Consistent marginals for the spin-½ Heisenberg J₁–J₂ chain with four-spin exchange

Each site n ∈ ℤ has a spin Sₙ of length ½ (ħ = 1), and

H = Σₙ [Sₙ·Sₙ₊₁ − 0.25 Sₙ·Sₙ₊₂ + 2 (Sₙ·Sₙ₊₂)(Sₙ₊₁·Sₙ₊₃)].

Bound the ground-state energy per site, e, by requiring a cluster's density matrix to look translation invariant.

Gaps and percentages come from the printed, rounded numbers.

On S₁…S₅, sharing each term equally among its copies gives

K = (1/4) (S₁·S₂ + S₂·S₃ + S₃·S₄ + S₄·S₅) − (1/12) (S₁·S₃ + S₂·S₄ + S₃·S₅) + (S₁·S₃)(S₂·S₄) + (S₂·S₄)(S₃·S₅),

whose translates add up to H. The sectors of K begin at −(6 + √201)/48 ≈ −0.420363 for total spin ½ (5 multiplets), −0.386 for 3/2 (4) and 0.3125 for 5/2 (1). So e ≥ −0.42037 (bounds are verified and rounded outwards). Averaged over translations, the true state has the same reduced density matrix (marginal) on S₁…S₄ and S₂…S₅, and minimizing ⟨K⟩ under that condition raises the bound to −0.41754. To see what matters, each row below requires one more operator to have the same mean on all its copies in the cluster. Each was picked for its gain and simplicity, from up to 13 tried at that step.

operator | copies' means in the previous optimal density matrix | e ≥ | part of the full gain so far
Sₙ·Sₙ₊₁ | −0.54, −0.42, −0.42, −0.54 | −0.41754 | 100%

The multipliers of these conditions add terms that cancel between translates. Rounded, they give the certificate

K′ = 0.23 S₁·S₂ + 0.27 S₂·S₃ + 0.27 S₃·S₄ + 0.23 S₄·S₅ − 0.08 S₁·S₃ − 0.09 S₂·S₄ − 0.08 S₃·S₅ + (S₁·S₃)(S₂·S₄) + (S₂·S₄)(S₃·S₅).

The sectors of K′ begin at −0.417554 for total spin ½, −0.375 for 3/2 and 0.3125 for 5/2. So e ≥ −0.41756. The last row's −0.41754 uses the multipliers before rounding, in a separate certificate.

On S₁…S₇, equal shares give −0.4182, and equal marginals on S₁…S₆ and S₂…S₇ give −0.4067.

operator | copies' means in the previous optimal density matrix | e ≥ | part of the full gain so far
Sₙ·Sₙ₊₁ | −0.57, −0.41, −0.43, −0.43, −0.41, −0.57 | −0.4072 | 96%
(Sₙ·Sₙ₊₁)(Sₙ₊₂·Sₙ₊₃) | 0.286, 0.291, 0.291, 0.286 | −0.4067 | 100%

Rounded, the multipliers of these conditions give

K″ = 0.03 S₁·S₂ + 0.13 S₂·S₃ + 0.34 S₃·S₄ + 0.34 S₄·S₅ + 0.13 S₅·S₆ + 0.03 S₆·S₇ − 0.05 S₁·S₃ − 0.05 S₂·S₄ − 0.05 S₃·S₅ − 0.05 S₄·S₆ − 0.05 S₅·S₇ + 0.5 (S₁·S₃)(S₂·S₄) + 0.5 (S₂·S₄)(S₃·S₅) + 0.5 (S₃·S₅)(S₄·S₆) + 0.5 (S₄·S₆)(S₅·S₇) − 0.08 (S₁·S₂)(S₃·S₄) + 0.08 (S₂·S₃)(S₄·S₅) + 0.08 (S₃·S₄)(S₅·S₆) − 0.08 (S₄·S₅)(S₆·S₇).

The sectors of K″ begin at −0.40672 for total spin ½, −0.399 for 3/2, −0.386 for 5/2 and 0.3125 for 7/2. So e ≥ −0.4068. The last row's −0.4067 uses the multipliers before rounding, in a separate certificate.

Matrix-product states of bond dimension χ give e ≤ −0.381 (χ = 2), −0.390 (χ = 4), −0.3924 (χ = 8), −0.3934 (χ = 16) and −0.3936 (χ = 32). The best product state found has −0.2167, so the correlation energy is about 0.1769. The table's three lower bounds impose no condition, equal means for the terms of H, and equal marginals. The gap from the third to −0.3936 is given relative to the correlation energy.

cluster | states | no condition | terms of H | marginals | gap | time
S₁…S₄ | 16 | −0.450 | −0.441 | −0.441 | 27% | 0.02 s
S₁…S₅ | 32 | −0.42037 | −0.41754 | −0.41754 | 14% | 0.03 s
S₁…S₆ | 64 | −0.437 | −0.41754 | −0.41754 | 14% | 0.04 s
S₁…S₇ | 128 | −0.4182 | −0.4067 | −0.4067 | 7.4% | 0.05 s
S₁…S₈ | 256 | −0.426 | −0.4067 | −0.4067 | 7.4% | 0.07 s
S₁…S₉ | 512 | −0.414 | −0.4018 | −0.4014 | 4.4% | 0.2 s
S₁…S₁₀ | 1024 | −0.419 | −0.4017 | −0.4014 | 4.4% | 2 s

Hence −0.4014 ≤ e ≤ −0.3936. The lower bound comes from the marginals on S₁…S₉, by a separate certificate that is not printed. On S₁…S₁₀, operators outside H close 4% of the gap left at −0.4017.

uncertified mean | optimum on 5 spins | on 10 | trial state
Sₙ·Sₙ₊₁ | −0.464 | −0.449 | −0.440
Sₙ·Sₙ₊₂ | 0.187 | 0.183 | 0.177
(Sₙ·Sₙ₊₂)(Sₙ₊₁·Sₙ₊₃) | 0.047 | 0.047 | 0.045

The optimum has entropy 1.00 bits on S₁…S₅ but 1.32 on S₁…S₄, a drop that no translation-invariant state can have. On S₁…S₁₀ the drop is 1.0 bits.

With coefficient g on O = (Sₙ·Sₙ₊₂)(Sₙ₊₁·Sₙ₊₃), equal marginals within S₁…S₈ and freshly optimized trial states with χ ≤ 16 give:

g | e ≥ | e ≤ | product state | gap | ⟨O⟩ at the optimum | in the trial state
0.5 | −0.481 | −0.465 | −0.281 | 8.7% | 0.052 | 0.050
1 | −0.456 | −0.440 | −0.250 | 8.4% | 0.050 | 0.049
2 | −0.4067 | −0.3934 | −0.2167 | 7.5% | 0.047 | 0.045
3 | −0.402 | −0.383 | −0.238 | 13% | −0.071 | −0.064
4 | −0.495 | −0.466 | −0.286 | 16% | −0.109 | −0.094